Stability against breakup of charges (−1, −1, −1, −1, +3) of masses (1.5, 1.5, 1.5, 1.5, 1)

Five point charges move in continuous three-dimensional space, with H = Σ pᵢ²/2mᵢ + Σᵢ<ⱼ qᵢqⱼ/rᵢⱼ and ħ = 1. Particles 1 to 5 have charges −1, −1, −1, −1, +3 and masses 1.5, 1.5, 1.5, 1.5, 1. E is the bottom of the spectrum, at zero total momentum. No exclusion principle is imposed, as if identical particles were bosons or all had different internal states. Labels such as 15 name groups of particles. Is there a bound state, and by how much?

All bounds are rounded outwards (lower ones down, upper ones up), with T and the required −V rounded up. Percentages come from the printed numbers and, except the first trial function's, are rounded down.

By the HVZ theorem the continuum starts at the lowest breakup into two fragments. A trial energy proves binding only against lower bounds on those. A fragment with no attraction counts as 0, and a pair with attraction −g/r and ν = 1/mᵢ + 1/mⱼ has −g²/(2ν). Triples are bounded below by a verified local energy (Barta) or by their pairs, and quadruples by a splitting into triples. Upper bounds come from Gaussians or from their own breakups. Rounded outwards:
15, 25, 35, 45: g = 3, ν = 5/3, energy −2.7
125, 135, 145, 235, 245, 345: [−4.5740, −4.5674], at least 69% below its pair 15
1235, 1245, 1345, 2345: [−5.6836, −5.5252]

The breakups, up to symmetry, are:
fragments | their charges | energy
1235 + 4 | 0, −1 | [−5.6836, −5.5252]
125 + 34 | +1, −2 | [−4.5740, −4.5674]
123 + 45 | −3, +2 | −2.7
1234 + 5 | −4, +3 | 0
The lowest is 1235 + 4.

A first trial function is exp(−Σ aᵢⱼrᵢⱼ²), with a₁₅ = a₂₅ = a₃₅ = a₄₅ = 0.38 and the rest zero. Its kinetic energy is (3/2)Σaν ≈ (3/2)(4 × 0.38 × 5/3) ≈ 3.80. Each ⟨1/r⟩ is √(8/(πΩ)), where Ω is the pair's resistance in a network of conductances aᵢⱼ: Ω₁₂ = Ω₁₃ = Ω₁₄ = Ω₂₃ = Ω₂₄ = Ω₃₄ = 5.263, Ω₁₅ = Ω₂₅ = Ω₃₅ = Ω₄₅ = 2.632. The potential energy is 6 × 0.6956 − 12 × 0.9836 ≈ −7.63. The total, about −3.83, is 33% short of −5.6836.

Sums of such Gaussians, symmetrized and with every aᵢⱼ locally optimized as a random search adds terms, under a growing cap on their widths, give in ball arithmetic the upper bounds U. Margins are relative, and rounded down.
Gaussians | U | margin below −5.6836 | below −5.5252 (no proof) | seconds
1 | −5.21 | −8.34% | −5.71% | 0.08
4 | −5.69 | 0.112% | 2.98% | 0.2
12 | −5.73 | 0.816% | 3.70% | 1.4
35 | −5.7399 | 0.990% | 3.88% | 4.6
100 | −5.7405 | 1.00% | 3.89% | 21
300 | −5.7406 | 1.00% | 3.89% | 120

U first passes −5.6836 with four Gaussians. The system is bound, by at least 0.0570. A separate splitting of H into triples gives E ≥ −6.285, so the binding energy is at most 0.760.

In the last trial state (⟨1/r⟩ is rounded so as to raise the energy, and ⟨r⟩ is uncertified):
pairs | qᵢqⱼ | ⟨1/r⟩ | ⟨r⟩ | ⟨r⟩ of the pair alone
12, 13, 14, 23, 24, 34 | +1 | 0.82018 | 1.71 | –
15, 25, 35, 45 | −3 | 1.3668 | 1.21 | 0.833
Its potential energy is thus V ≤ −11.480, and its kinetic energy is found to be T ≤ 1.0231/m₁ + 1.0231/m₂ + 1.0231/m₃ + 1.0231/m₄ + 3.0125/m₅. For other masses the same state, best dilated, gives E ≤ −V²/(4T). That proves binding if it's below each breakup whose fragments don't have opposite charges, since a 1/r tail binds any that do. For a fragment of three or more, lighter particles keep the lower bound, and ones f times as heavy at worst multiply it by f. For example:
change | T | E ≤ | those breakups ≥ | verdict
m₁ × 0.97 | 5.7619 | −5.718 | −5.684 (1 + 2345) | bound
m₁ × 1.03 | 5.7210 | −5.759 | −5.855 (1235 + 4) | undecided
m₅ × 0.97 | 5.8340 | −5.647 | −5.684 (1 + 2345) | undecided
m₅ × 1.03 | 5.6531 | −5.828 | −5.855 (1 + 2345) | undecided
m₁, m₂, m₃ and m₄ × 0.97 | 5.8252 | −5.656 | −5.684 (1 + 2345) | undecided
m₁, m₂, m₃ and m₄ × 1.03 | 5.6614 | −5.819 | −5.855 (1 + 2345) | undecided
At the original masses it's enough that −V ≥ 11.425 > √(4 × 5.7408 × 5.6836). The repulsions add up to at most 4.922 and can only raise thresholds, so they could all be 1.1% stronger.